Order of two Bloch levels at Γ in a rectangular lattice with plane group p2mg

A particle in the infinite continuum has H = −∇² + V, with

V = −0.8 C₁ − C₂ + 0.6 C₃
C₁ = cos y
C₂ = sin x sin y
C₃ = cos 2x

The coordinates are the phases bᵢ·r of the cell's reciprocal basis, so ∇² = ∂x² + 2∂y², with energies in units of ħ²b₁²/2m. Reciprocal vectors G = (h, j) have integer entries, and |G|² = h² + 2j².

At Bloch vector k = (0, 0), sector A is even under (x, y) → (−x + π, y), and odd under (−x, −y). Sector B is even under (−x, −y), and odd under (x + π, −y). Bound their lowest levels, E_A and E_B, and Δ = E_B − E_A.

Bounds are rounded outwards (lower ones down, upper ones up). Percentages and bounds on Δ come from the printed numbers.

Term by term V ≥ −(0.8×1 + 1×1 + 0.6×1) = −2.4, and subdividing the cell proves V ≥ v = −1.89.

Sector A has symmetrized waves of kinetic energy 1, 2, 3, …, of which seven are needed.

function | kinetic energy t | mean square
f₁ = sin x | 1 | 1/2
f₂ = sin y | 2 | 1/2
f₃ = sin x cos y | 3 | 1/4
f₄ = cos 2x sin y | 6 | 1/4
f₅ = sin 2y | 8 | 1/2
f₆ = sin 3x | 9 | 1/2
f₇ = sin x cos 2y | 9 | 1/4

C₁f₁ = f₃
C₂f₁ = (1/2) f₂ − (1/2) f₄
C₃f₁ = −(1/2) f₁ + (1/2) f₆
Vf₁ = −0.3 f₁ − 0.5 f₂ − 0.8 f₃ + 0.5 f₄ + 0.3 f₆
C₁f₂ = (1/2) f₅
C₂f₂ = (1/2) f₁ − (1/2) f₇
C₃f₂ = f₄
Vf₂ = −0.5 f₁ + 0.6 f₄ − 0.4 f₅ + 0.5 f₇

So f₁ has energy θ = 1 − 0.3 = 0.7, and squared couplings (after normalization) w₂ = 0.5² = 0.25, w₃ = 0.8²/2 = 0.32, w₄ = 0.5²/2 = 0.125 and w₆ = 0.3² = 0.09. Orthogonal to f₁ and f₂, H ≥ t + v ≥ 3 − 1.89 = 1.11. So E = 0.155 is a lower bound if the Schur complement of H − E on f₁ and f₂ is nonnegative. Each other function lowers that by at most the product of its couplings over t + v − E, which leaves 1/2 × [[a, b], [b, c]], with
a = 0.545 − 0.32/0.955 − 0.125/3.955 − 0.09/6.955 ≥ 0.1653
c = 1.845 − 0.18/3.955 − 0.16/5.955 − 0.125/6.955 ≥ 1.7546
|b| = |−0.5 − 0.15/3.955| ≤ 0.538
As a > 0 and ac ≥ b², E_A ≥ 0.155. From above, f₁ + u f₂ has energy (0.7 − u + 2 u²)/(1 + u²), and u = 0.34 gives E_A ≤ 0.530.

Sector B starts at t = 1, 3, 6, …, of which seven are needed.

function | t | mean square
g₁ = cos x | 1 | 1/2
g₂ = cos x cos y | 3 | 1/4
g₃ = sin 2x sin y | 6 | 1/4
g₄ = cos 3x | 9 | 1/2
g₅ = cos x cos 2y | 9 | 1/4
g₆ = cos 3x cos y | 11 | 1/4
g₇ = sin 2x sin 2y | 12 | 1/4

C₁g₁ = g₂
C₂g₁ = (1/2) g₃
C₃g₁ = (1/2) g₁ + (1/2) g₄
Vg₁ = 0.3 g₁ − 0.8 g₂ − 0.5 g₃ + 0.3 g₄
C₁g₂ = (1/2) g₁ + (1/2) g₅
C₂g₂ = (1/4) g₇
C₃g₂ = (1/2) g₂ + (1/2) g₆
Vg₂ = −0.4 g₁ + 0.3 g₂ − 0.4 g₅ + 0.3 g₆ − 0.25 g₇

Here θ = 1 + 0.3 = 1.3, and w₂ = 0.8²/2 = 0.32, w₃ = 0.5²/2 = 0.125 and w₄ = 0.3² = 0.09. Keeping g₁ and g₂, with E = 1.095 below 6 − 1.89:
a = 0.205 − 0.125/3.015 − 0.09/6.015 ≥ 0.1485
c = 1.1025 − 0.08/6.015 − 0.045/8.015 − 0.03125/9.015 ≥ 1.0801
b = −0.4
As a > 0 and ac ≥ b², E_B ≥ 1.095. From above, g₁ + u g₂ has energy (1.3 − 0.8 u + 1.65 u²)/(1 + 0.5 u²), and u = 0.37 gives E_B ≤ 1.152.

So far 0.565 ≤ Δ ≤ 0.997, which already puts A lower. Now let P project on a sector's n functions of least kinetic energy, listed above or not. Ritz's upper bound ignores the rest. Schur's lower bound keeps the couplings to them, but lowers V to −1.89 among them. Aronszajn's lowers W = V + 1.89 ≥ 0 to WP(PWP)⁻¹PW, and also bounds the second level, which Temple's inequality needs.

sector | n | Ritz (upper) | Schur | Aronszajn | Temple | (upper − best lower)/splitting | time
A | 1 | 0.70 | −0.26 | −0.09 | no bound | 104% | 3 ms
A | 3 | 0.404 | 0.329 | 0.336 | 0.201 | 8.9% | 3 ms
A | 7 | 0.3511 | 0.3490 | 0.3491 | 0.3393 | 0.26% | 3 ms
A | 16 | 0.34931156 | 0.34931081 | 0.34931082 | 0.34930046 | 9.7×10⁻⁵% | 4 ms
B | 1 | 1.30 | 0.61 | 0.69 | 0.20 | 80% | 3 ms
B | 3 | 1.128 | 1.107 | 1.108 | 1.073 | 2.6% | 3 ms
B | 7 | 1.11189 | 1.11177 | 1.11177 | 1.11115 | 0.016% | 3 ms
B | 17 | 1.11178264 | 1.11178261 | 1.11178261 | 1.11178228 | 3.9×10⁻⁶% | 4 ms

Hence 0.76247105 ≤ Δ ≤ 0.76247182, and A is lower. Among all the levels at this k (uncertified), E_A is band 2 and E_B is band 3.

First-order perturbation theory gives Δ = 0.6. Second order gives 0.7 − 0.25/1 − 0.32/2 − 0.125/5 − 0.09/8 ≈ 0.25375 for A, which is provably too low, by about 13% of |Δ|. For B it gives 1.3 − 0.32/2 − 0.125/5 − 0.09/8 ≈ 1.10375, which is provably too low, by about 1.1% of |Δ|.

Against E_A ≈ 0.349311, at n = 7 the Ritz value, 0.351076, is 0.001765 too high and the Schur bound, 0.349001, is 0.000310 too low. The omitted part of the state has mean kinetic energy 12 and mean potential −0.3 (uncertified), where the bound assumes −1.89. Giving every omitted function the least of their kinetic energies, 11, makes the Schur bound 0.348763, which multiplies its error by 1.8. Using the floor −2.4 instead makes the Schur bound 0.348882, which multiplies its error by 1.4.